The first gap of a non-separable three-dimensional optical lattice, without searching the zone

An atom in the infinite continuum has H = −(∂x² + ∂y² + ∂z²) + V, of period 2π in each coordinate, with

V = −0.5 C₁ − 0.5 C₂ − 0.4 C₃ − 0.8 C₄ − 0.8 C₅ + 0.2 C₆ + 0.2 C₇
C₁ = cos x
C₂ = cos y
C₃ = cos z
C₄ = cos x cos y
C₅ = cos x cos z
C₆ = cos 2y
C₇ = cos y cos z

All quantities are dimensionless, and Eₙ(k) is the nth Bloch level. Bound Δ = min E₂(k) − max E₁(k).

Bounds are rounded outwards (lower ones down, upper ones up). Percentages and bounds on Δ come from the printed numbers.

First compare with separable potentials. For factors in [−1, 1], a product falls short of 1 by at most the sum of their shortfalls, and is at most the mean of their squares. Both bounds are exact at the origin:

−1 + cos x + cos y ≤ C₄ ≤ 1/2 + (1/4) cos 2x + (1/4) cos 2y
−1 + cos x + cos z ≤ C₅ ≤ 1/2 + (1/4) cos 2x + (1/4) cos 2z
−1 + cos y + cos z ≤ C₇ ≤ 1/2 + (1/4) cos 2y + (1/4) cos 2z
V ≥ V₋ = −1 − 0.5 cos x − 0.4 cos 2x − 0.3 cos y − 0.2 cos z − 0.2 cos 2z
V ≤ V₊ = 1.7 − 2.1 cos x − 1.3 cos y + 0.25 cos 2y − 1.2 cos z + 0.05 cos 2z

Their bands are sums of one-dimensional bands, whose edges are periodic or antiperiodic levels. Leaving out the constants:

axis | V₋: band 1 starts above | V₋: band 2 starts above | V₊: band 1 ends below
x | −0.165 | 0.491 | −1.140
y | −0.044 | 0.387 | −0.500
z | −0.028 | 0.348 | −0.472

So E₁ ≤ 1.7 − 1.14 − 0.5 − 0.472 = −0.412 and, exciting along z, E₂ ≥ −1 − 0.165 − 0.044 + 0.348 = −0.861. These bounds overlap, so they don't decide whether there is a gap.

Next put walls at x, y, z = ±π. Every Bloch state is allowed by free (Neumann) walls, and every state within hard (Dirichlet) walls obeys any Bloch condition. So at all k, E₂ is at least the second free level N₂, and E₁ at most the first hard level D₁. The box's states separate by parity. Term by term V ≥ −(0.5×1 + 0.5×1 + 0.4×1 + 0.8×1 + 0.8×1 + 0.2×1 + 0.2×1) = −3.4, and subdividing the cell proves V ≥ v = −2.61.

The factor cosⁿ(x/2) vanishes on the walls, and has ⟨−∂x²⟩ = n²/(8n − 4) and ⟨cos hx⟩ = n!²/[(n − h)!(n + h)!]. The product with n = 3, 2 and 2 has kinetic energy 9/20 + 1/3 + 1/3, and ⟨C₁⟩ = 3/4, ⟨C₂⟩ = 2/3, ⟨C₃⟩ = 2/3, ⟨C₄⟩ = 1/2, ⟨C₅⟩ = 1/2, ⟨C₆⟩ = 1/6 and ⟨C₇⟩ = 4/9. So D₁ ≤ −0.536.

N₂ is the least of the second all-even free level and the other parities' lowest ones.

In large bases of sines and cosines, Ritz's method and a Schur complement, with V ≥ −2.61 on the omitted functions, give:

walls | first function | its energy | lowest level | second level
free | 1 | 0 | [−0.696, −0.695] | [0.589, 0.590]
free | sin(z/2) | 0.45 | [0.08671, 0.08672] | –
free | sin(y/2) | 0.5 | [0.095, 0.096] | –
free | sin(x/2) | 0.5 | [0.358, 0.359] | –
free | sin(y/2) sin(z/2) | 1 | [0.813, 0.814] | –
free | sin(x/2) sin(z/2) | 0.75 | [0.681, 0.682] | –
free | sin(x/2) sin(y/2) | 0.8 | [0.731, 0.732] | –
free | sin(x/2) sin(y/2) sin(z/2) | 1.1 | [1.051, 1.052] | –
hard | cos(x/2) cos(y/2) cos(z/2) | −0.3 | [−0.58947, −0.58946] | –

So N₂ ≥ 0.08671, from the sin(z/2) level, D₁ ≤ −0.58946, and Δ ≥ 0.67617. Conversely, E₂ ≤ 0.08672 at k = (0, 0, 1/2) and E₁ ≥ −0.58947 at (1/2, 1/2, 1/2), so Δ ≤ 0.67619. Reflected in the walls, a box's states are Bloch states, and here the walls lose nothing within the precision. Smaller bases, with at least one function for each level, fall short of that upper bound on Δ as follows.

kinetic energy up to | free functions | N₂ ≥ | D₁ ≤ | Δ ≥ | relative shortfall | time
1 | 11 | −1.47 | −0.29 | −1.18 | 275% | 37 ms
2.5 | 35 | −0.13 | −0.29 | 0.16 | 76% | 92 ms
5 | 78 | 0.078 | −0.581 | 0.659 | 2.5% | 32 ms
10 | 184 | 0.08665 | −0.58929 | 0.67594 | 0.037% | 41 ms
20 | 471 | 0.08671 | −0.58946 | 0.67617 | 0.0030% | 69 ms

Moving one pair of walls to 0 and 2π gives N₂ ≥ −0.675 and D₁ ≤ 0.691 for x; N₂ ≥ −0.652 and D₁ ≤ 0.196 for y; N₂ ≥ −0.648 and D₁ ≤ 0.195 for z. Each of these fails to separate the bands.